Two-electron density-matrix bounds for HSiP⁻ with Si–H at 2.3 Å, (9e, 7o)

The model geometry is Cs, with these bond lengths in Å: Si–P 2.10; Si–H 1.56. Angle: H–Si–P 102°. From there Si–H is set to 2.3 Å, the pieces moving rigidly. H is the Coulomb Hamiltonian of 9 electrons in the 7 natural orbitals of a ²A′ CASSCF/cc-pVDZ solution, with 11 inner orbitals (9 a′, 2 a″) kept full. This finite model is defined by its integrals in double precision, and its lower bounds say nothing about the continuum.

Orbitals (Cs labels; main atomic weights):
1 (a′): on P; P 3s 52%, P 3p 40%
2 (a′): on Si; Si 3s 65%, Si 3p 24%
3 (a″): π(Si–P); P 3p 62%, Si 3p 37%
4 (a′): σ(Si–H); Si 3p 38%, H 1s 38%
5 (a′): nonbonding; P 3p 58%, H 1s 34%
6 (a′): σ*(Si–H); Si 3p 59%, H 1s 23%
7 (a″): π*(Si–P); Si 3p 61%, P 3p 38%

The determinant Φ with occupations |2222100⟩ and unpaired spins up lies at −630.1447 hartree. E is H's lowest doublet eigenvalue, in millihartree (mEh) from there, and −E will be called the correlation energy. How closely does each positivity condition bound E, and what does it forbid?

Energy bounds are rounded outwards (lower ones down, upper ones up). The gaps and percentages that follow come from the printed numbers, and are rounded down where marked ≥.

⟨H⟩ is linear in the one- and two-electron density matrices (the moments), so its minimum under conditions that every state obeys is a lower bound, here certified in interval arithmetic. The minimizing moments are called the optimum. With annihilators a, occupations n = a†a and their total N, ⟨B†B⟩ ≥ 0 for any linear combination B of monomials aa (D), a†a† (Q) or a†a (G). For aaa (T1) or a†aa (T2), the three-electron terms cancel in ⟨B†B + BB†⟩ ≥ 0. With S_z = S = 1/2, the sum rules are ⟨X(N↑ − 5)⟩ = ⟨X(N↓ − 4)⟩ = ⟨XS₊⟩ = 0 for X = 1 or a†a. They fix 10 ↑↑, 20 ↑↓ and 6 ↓↓ electron pairs, and 1, 6 and 3 hole pairs. The 923 distinct moments fill blocks of these sizes.
operators | A′ | A″
D, Q, ΔS_z = 0 | 29 | 20
D, Q, ΔS_z = ±1 | 11 | 10
G, ΔS_z = 0 | 58 | 40
G, ΔS_z = ±1 | 29 | 20
T1, ΔS_z = ±1/2 | 75 | 72
T1, ΔS_z = ±3/2 | 15 | 20
T2, ΔS_z = ±1/2 | 260 | 230
T2, ΔS_z = ±3/2 | 75 | 72

H couples Φ by V = 100 mEh to a function with occupations |2221110⟩ that lies Δ = 396 above it, so those two alone reach about Δ/2 − √(V² + Δ²/4) = −24. Full CI (250 ²A′ functions) gives a state Ψ with the leading weights |2222100⟩ 0.864, |2221110⟩ 0.045, |2202102⟩ 0.030, |2220120⟩ 0.015, |2211111⟩ 0.0070, |2211201⟩ 0.0069 and occupations 1.995, 1.984, 1.905, 1.892, 1.011, 0.107, 0.105. Ψ proves E ≤ −73.632 and is numerically exact, so a lower bound's gap to that is its own slack. Among cheaper upper bounds, CISD (72 functions) gives −68.4, CISDT (175 functions) gives −72.07 and CISDTQ (239 functions) gives −73.624, with excitations counted by orbital occupations.

In the ladder, Pauli caps each spin orbital at one electron. An eigenvalue is the least value of a condition's mean square over B with coefficients of norm 1, and the last column has those below −10⁻⁵ of the next two conditions, at each optimum.
conditions | E ≥ | gap | gap over −E | seconds | eigenvalues
D | −3822 | 3748.368 | 5091% | 0.5 | Q −3.5, G −16
D+Pauli | −2730 | 2656.368 | 3608% | 0.5 | Q −1.0, G −6.1
DQ | −214.3 | 140.668 | 191% | 0.5 | G −0.76, T1 −0.33
DG | −102.8 | 29.168 | 40% | 0.7 | Q −0.096, T1 −0.077
DQG | −81.07 | 7.438 | 10% | 0.9 | T1 −0.012, T2 −0.019
DQG+T1 | −77.93 | 4.298 | 5.8% | 1.4 | T2 −0.0076
DQG+T2 | −74.148 | 0.516 | 0.70% | 11 | T1 −0.00010
DQG+T1+T2 | −74.146 | 0.514 | 0.70% | 12 | –

D alone lets orbital 1 [on P] hold 4.39 electrons, and Pauli closes 29% of the D gap.

The D+Pauli optimum violates Q, for example on orbital 1 [on P]. For B = a†₁↑a†₁↓, B†B = (1−n₁↑)(1−n₁↓) = 1 − n₁↑ − n₁↓ + n₁↑n₁↓ has the mean 0.002 in Ψ, but −0.824 in that optimum. In all, Q closes 95% of the D+Pauli gap. Imposing this inequality alone gives E ≥ −2602, or 5.1% of the gain from Q.

The DQ optimum violates G, for example on orbitals 5 [nonbonding], 6 [σ*(Si–H)] and 7 [π*(Si–P)]. Take B₁ = a†₅↓a₇↓ and B₂ = a†₆↓a₇↓.
rounded mean of | Ψ | DQ
B₁†B₁ = (1−n₅↓)n₇↓ = n₇↓ − n₅↓n₇↓ | 0.044 | 0.021
B₂†B₂ = (1−n₆↓)n₇↓ = n₇↓ − n₆↓n₇↓ | 0.047 | −0.003
B₁†B₂ = −n₇↓a†₆↓a₅↓ | −0.001 | −0.075
The last column's −0.003 for B₂ is already impossible, and the cross term makes it worse. For B = B₁ + B₂, ⟨B†B⟩ = 0.021 − 0.003 − 2×0.075 = −0.132, against 0.089 in Ψ. In all, G closes 95% of the DQ gap. Imposing this 2×2 block alone gives E ≥ −213.5, or 0.6% of the gain from G. All of G on these 3 orbitals gives E ≥ −211.8, or 1.9% of that gain.

The DG optimum violates Q, for example on orbitals 3 [π(Si–P)] and 7 [π*(Si–P)]. Take B₁ = a†₇↑a†₇↓ and B₂ = a†₃↑a†₃↓.
rounded mean of | Ψ | DG
B₁†B₁ = (1−n₇↑)(1−n₇↓) = 1 − n₇↑ − n₇↓ + n₇↑n₇↓ | 0.935 | 0.880
B₂†B₂ = (1−n₃↑)(1−n₃↓) = 1 − n₃↑ − n₃↓ + n₃↑n₃↓ | 0.034 | 0.027
B₁†B₂ = a₇↓a₇↑a†₃↑a†₃↓ = a†₃↑a†₃↓a₇↓a₇↑ | −0.178 | −0.200
In the last column the cross term's size exceeds the Cauchy–Schwarz limit √(0.880×0.027) = 0.154. For B = B₁ + 4B₂, ⟨B†B⟩ = 0.880 + 16×0.027 − 8×0.200 = −0.288, against 0.055 in Ψ. In all, Q closes 74% of the DG gap. Imposing this 2×2 block alone gives E ≥ −102.6, or 0.9% of the gain from Q. All of Q on these 2 orbitals gives E ≥ −102.2, or 2.8% of that gain.

The DQG optimum violates T1, for example on orbitals 4 [σ(Si–H)], 5 [nonbonding] and 6 [σ*(Si–H)]. For B = a₆↓a₅↓a₄↓ (braces are anticommutators), {B†, B} = n₄↓n₅↓n₆↓ + (1−n₄↓)(1−n₅↓)(1−n₆↓) = 1 − n₄↓ − n₅↓ − n₆↓ + n₄↓n₅↓ + n₄↓n₆↓ + n₅↓n₆↓ has the mean 0.001 in Ψ, but −0.005 in that optimum. In all, T1 closes 42% of the DQG gap. Imposing this inequality alone gives E ≥ −80.96, or 3.5% of the gain from T1. All of T1 on these 3 orbitals gives E ≥ −80.89, or 5.7% of that gain.

The DQG optimum violates T2, for example on orbitals 4 [σ(Si–H)], 5 [nonbonding] and 6 [σ*(Si–H)]. Take B₁ = a†₅↑a₆↓a₅↓, B₂ = a†₆↑a₆↓a₄↓ and B₃ = a†₆↑a₆↓a₅↓.
rounded mean of | Ψ | DQG
{B₁†, B₁} = (1−n₅↑)n₅↓n₆↓ + n₅↑(1−n₅↓)(1−n₆↓) = n₅↑ − n₅↑n₅↓ − n₅↑n₆↓ + n₅↓n₆↓ | 0.912 | 0.908
{B₂†, B₂} = n₄↓(1−n₆↑)n₆↓ + (1−n₄↓)n₆↑(1−n₆↓) | 0.038 | 0.033
{B₃†, B₃} = n₅↓(1−n₆↑)n₆↓ + (1−n₅↓)n₆↑(1−n₆↓) | 0.015 | 0.009
{B₁†, B₂} = −[n₆↓ + (1−n₆↓)]a†₅↓a†₆↑a₅↑a₄↓ = −a†₅↓a†₆↑a₅↑a₄↓ | 0.170 | 0.175
{B₁†, B₃} = −[n₅↓n₆↓ − (1−n₅↓)(1−n₆↓)]a†₆↑a₅↑ = (1 − n₅↓ − n₆↓)a†₆↑a₅↑ | 0.008 | −0.002
{B₂†, B₃} = [(1−n₆↑)n₆↓ − n₆↑(1−n₆↓)]a†₄↓a₅↓ = −(n₆↑ − n₆↓)a†₄↓a₅↓ | −0.005 | −0.009
For B = B₁ − 5B₂ − 3B₃, the last column gives ⟨B†B + BB†⟩ = 0.908 + 25×0.033 + 9×0.009 − 10×0.175 + 6×0.002 − 30×0.009 = −0.194, against 0.099 in Ψ. In all, T2 closes 93% of the DQG gap. Imposing this 3×3 block alone gives E ≥ −80.98, or 1.3% of the gain from T2. All of T2 on these 3 orbitals gives E ≥ −80.82, or 3.6% of that gain.

The DQG+T1 optimum violates T2, for example on orbitals 2 [on Si], 3 [π(Si–P)], 5 [nonbonding] and 7 [π*(Si–P)]. Take B₁ = a†₇↑a₃↓a₂↓ and B₂ = a†₂↑a₅↓a₂↓.
rounded mean of | Ψ | DQG+T1
{B₁†, B₁} = n₂↓n₃↓(1−n₇↑) + (1−n₂↓)(1−n₃↓)n₇↑ = n₇↑ + n₂↓n₃↓ − n₂↓n₇↑ − n₃↓n₇↑ | 0.9319 | 0.9227
{B₂†, B₂} = (1−n₂↑)n₂↓n₅↓ + n₂↑(1−n₂↓)(1−n₅↓) | 0.0013 | 0.0005
{B₁†, B₂} = [n₂↓ + (1−n₂↓)]a†₂↑a†₃↓a₇↑a₅↓ = a†₂↑a†₃↓a₇↑a₅↓ | −0.0228 | −0.0358
In the last column the cross term's size exceeds the Cauchy–Schwarz limit √(0.9227×0.0005) = 0.0215. For B = B₁ + 18B₂, ⟨B†B + BB†⟩ = 0.9227 + 324×0.0005 − 36×0.0358 = −0.2041, against 0.5323 in Ψ. In all, T2 closes 88% of the DQG+T1 gap. Imposing this 2×2 block alone gains next to nothing. All of T2 on these 4 orbitals gives E ≥ −77.80, or 3.4% of the gain from T2.

The optima's moments, here and above, are uncertified. In this selection, n with no arrow counts both spins, and S is an orbital's spin.
rounded mean of | Ψ | DQG+T1+T2 | DQG+T1 | DQG | DQ
n₁ | 1.995 | 1.995 | 1.991 | 1.992 | 1.831
n₂ | 1.984 | 1.983 | 1.979 | 1.971 | 1.890
n₃ | 1.905 | 1.902 | 1.892 | 1.886 | 1.654
n₄ | 1.892 | 1.890 | 1.885 | 1.886 | 1.654
n₅ | 1.011 | 1.013 | 1.019 | 1.021 | 1.208
n₆ | 0.107 | 0.109 | 0.112 | 0.115 | 0.342
n₇ | 0.105 | 0.108 | 0.122 | 0.129 | 0.421
a†₇↑a†₇↓a₃↓a₃↑ | −0.178 | −0.178 | −0.184 | −0.183 | −0.337
a†₆↑a†₆↓a₄↓a₄↑ | −0.122 | −0.122 | −0.125 | −0.124 | −0.173
a†₇↑a†₇↓a₂↓a₂↑ | −0.056 | −0.056 | −0.069 | −0.077 | −0.102
S₅·S₆ | −0.024 | −0.025 | −0.026 | −0.027 | −0.034
S₄·S₅ | −0.024 | −0.024 | −0.025 | −0.027 | −0.048

So −74.146 ≤ E ≤ −73.632. CISD provably holds at least 68.4/81.07 ≥ 84.3% of the correlation energy by DQG, and 68.4/74.146 ≥ 92.2% by DQG+T1+T2.